The mixture A₄B₂ in a one-dimensional trap, with contact forces

Four bosons A of mass 4 and two bosons B of mass 3 move in ℝ, each with p²/2m + ½mx² (ħ = ω = 1). A pair at distance r has V = 0.25δ(r) for AA, V = −0.75δ(r) for AB and V = 0.5δ(r) for BB. E is the ground-state energy.

Bounds, including those on the pairs' levels, are rounded outwards (lower ones down, upper ones up). The gap and percentages come from the printed numbers.

The total mass is 16 + 6 = 22. Post's identity makes H − 1/2 a sum of pair terms ½wp² + ½kr² + V, with k = mm′/22 and w = (m + m′)²/(22mm′). For gδ(r) the lowest level is η√(wk), where 2Γ(¾ − η/2)/Γ(¼ − η/2) = −γ and γ = g/(w³k)^¼.
pair | number | k | w | √(wk) | γ | η | level ≥
AA | 6 | 8/11 | 2/11 | 0.3636 | 0.9723 | 0.8854 | 0.3219
AB | 8 | 6/11 | 49/264 | 0.3182 | −3.08622 | −4.7366 | −1.5072
BB | 1 | 9/22 | 2/11 | 0.2727 | 2.2454 | 1.1152 | 0.3041
So E ≥ 0.5 + 6 × 0.3219 − 8 × 1.5072 + 0.3041 = −9.3221.

The internal kinetic energy of A₄ and B₂ can be reshared, since any normalized mix of pᵢ − P/N, pⱼ − P′/N′ and two species' relative momentum is conjugate to r, with P and P′ their total momenta. A share s from N bosons of total mass M gives like pairs w = 4s/M, and n unlike pairs √w = Σ√(s(N − 1)²/Mn) + √((M + M′)²/22MM′n). A gives 0.107 (was 8/11) to AA and 0.893 (was 3/11) to AB; B gives 0.971 (was 8/11) to AB and 0.029 (was 3/11) to BB (40 ms to optimize).
pair | w, rounded down | √(wk) | γ | η | level ≥
AA | 0.107 × 1/4 ≥ 0.026750 | 0.1395 | 4.093 | 1.2579 | 0.1754
AB | [√(0.893 × 9/128) + √(0.971 × 1/48) + √(11/384)]² ≥ 0.31590 | 0.4151 | −2.07114 | −2.0906 | −0.8679
BB | 0.029 × 2/3 ≥ 0.019333 | 0.08893 | 12.06 | 1.4097 | 0.1253
Now E ≥ 0.5 + 6 × 0.1754 − 8 × 0.8679 + 0.1253 = −5.2655.

From above take exp(−½Σar²), with a = 0.7 for AA, 2.2 for AB and 0.0055 for BB. A pair has ⟨r²⟩ = (1/2)R and ⟨δ⟩ = 1/√(πR), where R is its resistance in a network of conductances a. Modes within A have stiffness 4 × 0.7 + 2 × 2.2 = 7.2 and within B have stiffness 4 × 2.2 + 2 × 0.0055 = 8.811. Energies are rounded up.
pair | R | (1/4)a(1/m + 1/m′) | (1/4)kR | ⟨V⟩ | all such pairs
AA | 2/7.2 ≈ 0.2778 | 0.0875 | 0.0506 | 0.2677 | 2.4348
AB | (3/4)/7.2 + (1/2)/8.811 + 1/17.60 ≈ 0.2177 | 0.3209 | 0.0297 | −0.9068 | −4.4496
BB | 2/8.811 ≈ 0.2270 | 0.0010 | 0.0233 | 0.5921 | 0.6164
With the centre of mass, E ≤ −0.8984.

So −5.2655 ≤ E ≤ −0.8984. The gap 4.3671 is 46% of the trial state's Σ|⟨V⟩| = 9.45, and resharing closed 48% of Post's. Gaussians of the unrounded widths overshoot the reshared levels by totals of 1.0019 for AA, 2.8281 for AB and 0.5114 for BB, leaving 0.0257 for the trial state's extra kinetic energy and rounding. Attraction wins, as E is below the free 3. Without the trap this state has internal energy −1.962 or less, so some of the atoms bind by themselves.

Changing only AB gives:
V for AB | A's share to AB | Post | reshared | upper
0.75δ(r) | 0.45 | 5.778 | 5.822 | 7.748
−0.375δ(r) | 0.71 | −0.071 | 0.613 | 2.151
−1.5δ(r) | 0.982 | −45.739 | −26.029 | −11.620